The one-dimensional exponential model of He₂⁺

Three electrons on a continuous line repel by w(r) = exp(−r/2), in atomic units. Fixed nuclei of charges 2 and 2 at x = −1.5 and 1.5 attract each with v(x) = −2 exp(−|x + 1.5|/2) − 2 exp(−|x − 1.5|/2). E is the lowest doublet, and E′ the lowest quartet. Nuclear repulsion is not included.

Bounds, including those on v, orbital energies and Onsager's cost, are rounded outwards (lower ones down, upper ones up). Gaps and the percentage recovered come from the printed numbers.

Cutting the line at ±12 with Neumann conditions can only lower E, and v ≥ −0.013 outside. With one, two or three electrons out there, their repulsion dropped and the rest bounded as below, the energy is at least −3.409 − 0.013 = −3.422, −1.940 − 2 × 0.013 = −1.966 or −3 × 0.013 = −0.039. So a lower bound for |x| < 12 holds on the whole line, up to −3.422.

At the nuclei, v(1.5) = −2 exp(−1.5) − 2 = −2.446. Inside the cuts, orbitals 1 to 5 have energies of at least −1.940, −1.642, −1.023, −0.629, −0.351. Dropping w gives E ≥ −2 × 1.940 − 1.642 = −5.522.

Onsager: w is positive definite, so the three electrons with countercharges 1.2 and 1.2 at −1.5 and 1.5 have energy ≥ 0, self-terms included. In place of their repulsion, v becomes −0.8 exp(−|x + 1.5|/2) − 0.8 exp(−|x − 1.5|/2), at a cost of ½(3 + 1.2² + 1.2²)w(0) + 1.44w(3) ≤ 3.262. The new levels inside the cuts give E ≥ −2 × 0.729 − 0.487 − 3.262 = −5.207, recovering 25% of w's effect (about 1.24).

A preliminary trial state gives E ≤ −4.27. Bazley's inequality w ≥ P[P(w + c)⁻¹P]⁻¹P − c holds for any projection P and shift c > 0. If P keeps the orbital products with energy under the cutoff −4.27 + 3c, all others stay at or above −4.27, and a finite matrix gives the bound. Projected singly, the pairs in the orbitals (1,1,2), even or odd under exchange, would trade means for harmonic means:
pair | number | ⟨w⟩ | 1/⟨1/(w + 0.02)⟩ − 0.02
(1,1) even | 1 | 0.549 | 0.426
(1,2) odd | 1.5 | 0.480 − 0.174 ≈ 0.306 | 0.245
(1,2) even | 0.5 | 0.480 + 0.174 ≈ 0.654 | 0.565
First order is about −5.522 + 0.549 + 1.5 × 0.306 + 0.5 × 0.654 ≈ −4.187. The cutoff −4.21 keeps eight doublets and gives −4.319. The best trial state's main configurations in the first eight orbitals have these uncertified weights.
orbitals | energy | in that matrix's lowest state | in the best trial state
(1,1,2) | −2 × 1.940 − 1.642 = −5.522 | 0.9243 | 0.9060
(1,2,3) | −1.940 − 1.642 − 1.023 = −4.605 | 0.0582 | 0.0617
(1,1,4) | −2 × 1.940 − 0.629 = −4.509 | 0.0175 | 0.0266
(2,3,3) | −1.642 − 2 × 1.023 = −3.688 | left out | 0.0012
(1,2,5) | −1.940 − 1.642 − 0.351 = −3.933 | left out | 0.0011
(1,3,4) | −1.940 − 1.023 − 0.629 = −3.592 | left out | 0.0007
(2,2,4) | −2 × 1.642 − 0.629 = −3.913 | left out | 0.0006
all others | – | under 0.0005 | 0.0021

Rayleigh–Ritz with walls at ±12 gives upper bounds, and gaps are relative to w's effect, 1.24.
c | cutoff | Neumann states | lower | upper | gap | time
0.02 | −4.21 | 8 | −4.319 | −4.271 | 3.9% | 30 ms
0.2 | −3.67 | 22 | −4.295 | −4.275 | 1.6% | 30 ms
0.5 | −2.77 | 73 | −4.2852 | −4.2789 | 0.51% | 40 ms
1 | −1.27 | 327 | −4.2825 | −4.2804 | 0.17% | 90 ms
1.5 | 0.23 | 904 | −4.28166 | −4.28072 | 0.076% | 0.39 s
So −4.28166 ≤ E ≤ −4.28072. The trial state has ⟨Σw⟩ ≈ 1.14 and largest natural occupations 1.974, 0.999, 0.024, 0.002, with 1.50 and 1.50 electrons nearest to x = −1.5 and 1.5.

The same method encloses the other state.
state | bound without w (inside the cuts) | main orbitals and weight | lower | upper | minus E
lowest quartet | −4.605 | (1,2,3), 90% | −3.70749 | −3.70732 | [0.57323, 0.57434]

Moving the two nuclei gives:
distance | nuclear repulsion | that plus E | E′ − E
2 | 4w(2) = 1.4715 | [−3.3241, −3.3227] | [0.80967, 0.81147]
2.5 | 4w(2.5) = 1.1460 | [−3.3795, −3.3771] | [0.68007, 0.68289]
3 | 4w(3) = 0.892521 | [−3.38914, −3.38819] | [0.57323, 0.57434]
3.5 | 4w(3.5) = 0.6951 | [−3.3794, −3.3775] | [0.49007, 0.49227]
4.5 | 4w(4.5) = 0.4216 | [−3.3417, −3.3398] | [0.39177, 0.39430]
So along this path the total has a local minimum between 2.5 and 3.5.